Coupled CH₃ tops in dimethyl sulfone

In dimethyl sulfone (SMILES CS(C)(=O)=O), top 1 is a CH₃ on S and top 2 a CH₃ on S. Let φᵢ be top i's angle from the potential's minimum, right-handed about the bond that points out to it. With pᵢ = −i∂/∂φᵢ, yᵢ = 1 − cos 3φᵢ and sᵢ = sin 3φᵢ, the model on the torus is, in cm⁻¹,

H = 5.27p₁² + 5.27p₂² − 0.07p₁p₂ + 478y₁ + 478y₂ + 75y₁y₂ − 75s₁s₂.

The potential was fitted to MP2/def2-TZVP energies of relaxed structures (rms error 2 cm⁻¹), and the kinetic terms come from the moments of inertia; the rounded numbers define H. Each pᵢ is conserved modulo 3. Let E(σ₁,σ₂) be the lowest level with pᵢ ≡ σᵢ, and bound E(0,0), E(1,0), E(1,1) and E(1,−1) well enough to order them. All claims are about this model, not about experiment.

Bounds, including derived ones and the separated tops' levels, are rounded outwards (lower ones down, upper ones up), unless marked ≈. The percentage comes from the printed numbers.

First separate the tops, using −0.07p₁p₂ ≥ −0.035(p₁² + p₂²), 75y₁y₂ ≥ 0 and −75s₁s₂ ≥ −37.5(s₁² + s₂²). Then H ≥ h₁ + h₂, with h₁ = 5.235p₁² + 478y₁ − 37.5s₁² and h₂ the same for top 2. Plane waves with a bounded tail give their two lowest levels from below: h₁ has 95.89 and 284.011 for σ = 0, and 95.89 and 284.009 for σ = ±1. The sum of the two tops' lowest levels bounds a sector's lowest level. The smaller sum with one top excited, β, bounds its next level.

sector | separable bound | β
(0,0) | 191.78 | 379.901
(1,0) | 191.78 | 379.899
(1,1) | 191.78 | 379.899
(1,−1) | 191.78 | 379.899

Against the upper bound E(0,0) ≤ 207.320830 found below, this is 15.5 too low (7.5% of E(0,0), in 300 ms), whereas the product state closest to the last Ritz vector below gives E(0,0) ≤ 207.76, 0.44 higher. Switching on one coupling at a time (uncertified), −0.07p₁p₂ moves the level by −0.0011 and leaves a slack of 0.67; 75y₁y₂ moves the level by 0.92 and leaves a slack of 0.92; −75s₁s₂ moves the level by −0.49 and leaves a slack of 14.

In waves with pᵢ = σᵢ + 3kᵢ, the diagonal is the kinetic energy plus 1031, and the elements for a step in (p₁, p₂) are −276.5 for ±(3, 0), −276.5 for ±(0, 3) and 37.5 for ±(3, 3). Keep |kᵢ| ≤ M. The Ritz vector's mean and variance, evaluated exactly, go into Temple's inequality with β. In the table it first beats the separable bound at M = 3, where it is 208.519 − 1234.1/(379.901 − 208.519) ≈ 201.32 for E(0,0). Differences between sectors are taken before the levels' bounds are rounded.

M | E(0,0) | E(1,0) − E(0,0) | E(1,1) − E(1,−1) | time
1 | [−892, 332] | [−1337, 1228] | [−1481, 1485] | 9 ms
2 | [153, 224] | [−74, 73] | [−79, 80] | 10 ms
3 | [201.3, 208.6] | [−9, 8] | [−10, 10] | 30 ms
4 | [206.99, 207.37] | [−0.48, 0.40] | [−0.7, 0.7] | 50 ms
5 | [207.3120, 207.3217] | [−0.014, 0.011] | [−0.019, 0.019] | 60 ms
6 | [207.32070, 207.32084] | [−0.00019, 0.00018] | [−0.00032, 0.00032] | 90 ms
7 | [207.320828, 207.320830] | [2.70×10⁻⁵, 3.03×10⁻⁵] | [−3.1×10⁻⁶, 3.1×10⁻⁶] | 100 ms
8 | [207.320829, 207.320830] | [2.9049×10⁻⁵, 2.9068×10⁻⁵] | [−1.8×10⁻⁸, 1.8×10⁻⁸] | 200 ms
9 | [207.320829, 207.320830] | [2.9061×10⁻⁵, 2.9062×10⁻⁵] | [−8×10⁻¹¹, 7×10⁻¹¹] | 200 ms
10 | [207.320829, 207.320830] | [2.9061×10⁻⁵, 2.9062×10⁻⁵] | [−3.58×10⁻¹², −3.23×10⁻¹²] | 300 ms
11 | [207.320829, 207.320830] | [2.9061×10⁻⁵, 2.9062×10⁻⁵] | [−3.4067×10⁻¹², −3.4060×10⁻¹²] | 300 ms

The sign of E(1,0) − E(0,0) is fixed at M = 7 and the sign of E(1,1) − E(1,−1) is fixed at M = 10. The last row's bounds also put E(1,1) − E(1,0) in [2.9061×10⁻⁵, 2.9062×10⁻⁵], so the order in dimethyl sulfone is E(0,0) < E(1,0) < E(1,1) < E(1,−1). The splitting E(1,0) − E(0,0) is 871.22 to 871.26 kHz. For independent tops the splittings would add; here the mean of E(1,±1) departs from that by an amount in [1.07×10⁻¹¹, 1.08×10⁻¹¹]. Alone, and uncertified, −0.07p₁p₂ would make E(1,1) − E(1,−1) equal to −2.0×10⁻¹², and −75s₁s₂ to 2.0×10⁻¹³.

Gaps and ratios use the printed bounds unless stated. Intermediate decimals and uncertified values are each rounded from full precision. The conclusions use the row M = 11.